Two strictly correlated electrons in a triple dot

In the continuous plane, the density ρ is a sum of normalized Gaussians ∝ exp(−a|r − R|²) with centres R on the z axis: weight 0.8 with a = 1 at z = 0, weight 0.4 with a = 1 at z = 1.5 and weight 0.8 with a = 1 at z = 3. At distance d the two electrons repel with 1/d. V is the least mean repulsion of any plan, a joint distribution of their positions with density ρ.

Bounds on V are rounded outwards (lower ones down, upper ones up). Percentages come from the printed numbers.

Let s be the distance from the z axis. Each electron has ⟨z⟩ = 1.5, a variance of 2.30 in z, and ⟨s²⟩ = 0.500. The mean d² is at most 4(2.30 + 0.500), which would need a fixed centre of mass. As 1/d is falling and convex in d², V ≥ 0.298, which misses by 10% of V (in percentages, the best upper bound below stands for V). Independent electrons would repel by 0.813 (uncertified).

Putting them on opposite sides of the axis keeps ρ and maximizes d² = (z − z′)² + (s + s′)², which leaves a transport problem in the half-plane of (z, s). On a mesh, a plan that pairs cells gives an upper bound. A bilinear Kantorovich potential with u(r) + u(r′) ≤ 1/d everywhere gives V ≥ ∫ρu. Both allow for the curvature of 1/d, at most 2/d³, inside the cells, and for the density beyond the mesh.
cells | V ≥ | V ≤ | gap/V | time
18×6 | 0.3059 | 0.3351 | 8.8% | 0.2 s
30×10 | 0.3260 | 0.3324 | 1.9% | 0.5 s
48×16 | 0.32976 | 0.33158 | 0.55% | 3 s
72×24 | 0.33059 | 0.33131 | 0.22% | 29 s
108×36 | 0.33088 | 0.33119 | 0.094% | 290 s

Moving the dots, with their shapes fixed (72×24 cells):
centres | V ≥ | V ≤
0, 0.375, 0.75 | 0.5363 | 0.5385
0, 0.75, 1.5 | 0.4679 | 0.4695
0, 2.25, 4.5 | 0.2441 | 0.2446

The rest is uncertified, from the finest mesh. For an electron at a given z, the table has the density per unit length, the mean number to its left, its partner's mean position and distance, u on and off the axis, and half the Hartree potential on the axis, which an independent partner would give. Only the potentials' slopes are comparable.
z | per length | number to the left | partner's z | distance | u, s = 0 | u, s = 0.6 | ½v_H
−1 | 0.17 | 0.06 | 1.9 | 3.1 | 0.062 | 0.053 | 0.64
−0.5 | 0.36 | 0.19 | 2.3 | 3.0 | 0.115 | 0.104 | 0.85
0 | 0.48 | 0.41 | 2.8 | 3.0 | 0.167 | 0.154 | 1.00
0.5 | 0.44 | 0.64 | 3.1 | 3.0 | 0.218 | 0.203 | 1.03
1 | 0.35 | 0.83 | 3.4 | 2.9 | 0.271 | 0.252 | 0.99
1.5 | 0.32 | 1.00 | 1.4 | 3.2 | 0.320 | 0.290 | 0.97
2 | 0.35 | 1.17 | −0.4 | 2.9 | 0.271 | 0.251 | 0.99
2.5 | 0.44 | 1.36 | −0.1 | 3.0 | 0.218 | 0.203 | 1.03
3 | 0.48 | 1.59 | 0.2 | 3.0 | 0.166 | 0.154 | 1.00
3.5 | 0.36 | 1.81 | 0.7 | 3.0 | 0.115 | 0.104 | 0.85
4 | 0.17 | 1.94 | 1.1 | 3.1 | 0.062 | 0.052 | 0.64

The plan has a correlation coefficient of −0.60 along the axis and −0.83 across it. Its mean d² is 9.183, against the limit of 11.2, and d has mean 3.027 and spread 0.14. With 0.74 electrons below z = 0.75, both lie on one side of it with probability 0.26; the least possible is 0.26, and independence gives 0.53.